Ground-state phase diagram of the hard-core lattice gas on the square lattice

The infinite square lattice consists of the integer points (x, y), with metric R² = x² + y². Each site has an occupation n = 0 or 1, and H = Σ V nᵢnⱼ − Σ μ nᵢ, counting each pair once, with couplings labelled by symmetry class. No two particles may form a pair of class 1.

class | R² | example | pairs per site
1 | 1 | (0,0) to (1,0) | 2
2 | 2 | (0,0) to (1,1) | 2
4 | 5 | (0,0) to (2,1) | 4

Bound the ground-state energy per site, E₀, for all real V₂, V₄ and μ.

With spatial averages θ = ⟨n⟩ and P = ⟨nᵢnⱼ⟩, the energy per site is E = −μθ + 2V₂P₂ + 4V₄P₄. An inequality that holds in every state of a small cluster can be averaged over all the cluster's symmetry images. That makes it a linear constraint on these moments in any configuration, periodic or not. Below, a, b, c, … are the values on a cluster's sites, in order, and brackets give the classes of their pairs.

On the triangle a (0,0), b (1,0), c (2,1) [ab excluded; bc in class 2; ac in 4], the integer N = a+b−c has ⟨N⟩ = θ and ⟨N²⟩ = 3θ − 2P₂ − 2P₄, so N(N−1) ≥ 0 gives L₁ = θ − P₂ − P₄ ≥ 0.
On the 4-site cluster a (−1,−1), b (0,0), c (1,0), d (0,1) [bc, bd excluded; ab, cd in 2; ac, ad in 4], N = b+c+d−a has ⟨N⟩ = 2θ and ⟨N²⟩ = 4θ − 4P₄, so N(N−1) ≥ 0 gives L₂ = θ − 2P₄ ≥ 0.
On the square a (0,0), b (1,0), c (0,1), d (1,1) [ab, ac, bd, cd excluded; ad, bc in 2], N = a+b+c+d has ⟨N⟩ = 4θ and ⟨N²⟩ = 4θ + 4P₂, so (N−1)(N−2) ≥ 0 gives L₃ = 1 − 4θ + 2P₂ ≥ 0.

These, with the obvious P₂ ≥ 0 and P₄ ≥ 0, enclose a polytope with 5 vertices. As E is linear, its least value at a vertex bounds E₀ from below.

vertex | k with Lₖ = 0 | θ | P₂ | P₄ | E
I | 1, 2 | 0 | 0 | 0 | 0
II | 1, 3 | 1/2 | 1/2 | 0 | (2V₂ − μ)/2
III | 1, 2, 3 | 1/3 | 1/6 | 1/6 | (V₂ + 2V₄ − μ)/3
IV | 2, 3 | 1/4 | 0 | 1/8 | (2V₄ − μ)/4
V | 3 | 1/4 | 0 | 0 | −μ/4

Periodic structures realize these:
I: the empty lattice.
II: particles only where x + y ≡ 0 mod 2 (2-site √2×√2 cell).
III: particles only where x − y ≡ 0 mod 3 (3-site cell).
IV: particles only where 2x + y ≡ 0 mod 4 (4-site cell).
V: particles only at (0,0), with periods (2,0), (0,2) (4-site 2×2 cell).

As all 5 are realized, the bound is always exact. A realized vertex is a ground state wherever no adjacent vertex (in brackets) is lower:
I: 2V₂ ≥ μ (II), V₂ + 2V₄ ≥ μ (III), 2V₄ ≥ μ (IV), μ ≤ 0 (V).
II: μ ≥ 2V₂ (I), 4V₄ + μ ≥ 4V₂ (III), μ ≥ 4V₂ (V).
III: μ ≥ V₂ + 2V₄ (I), 4V₂ ≥ 4V₄ + μ (II), μ ≥ 4V₂ + 2V₄ (IV).
IV: μ ≥ 2V₄ (I), 4V₂ + 2V₄ ≥ μ (III), V₄ ≤ 0 (V).
V: μ ≥ 0 (I), 4V₂ ≥ μ (II), V₄ ≥ 0 (IV).

The last table starts from the box in which each moment has its own range, and admits the Lₖ by cluster size. It counts the region's vertices and those that a structure realizes. The searches whose results were kept took under 0.01 s, with candidate clusters and inequalities already listed.

inequalities | vertices | realized | relative volume
none | 8 | 1 | 230
up to 3 sites | 4 | 1 | 38.4
up to 4 sites | 5 | 5 | 1.00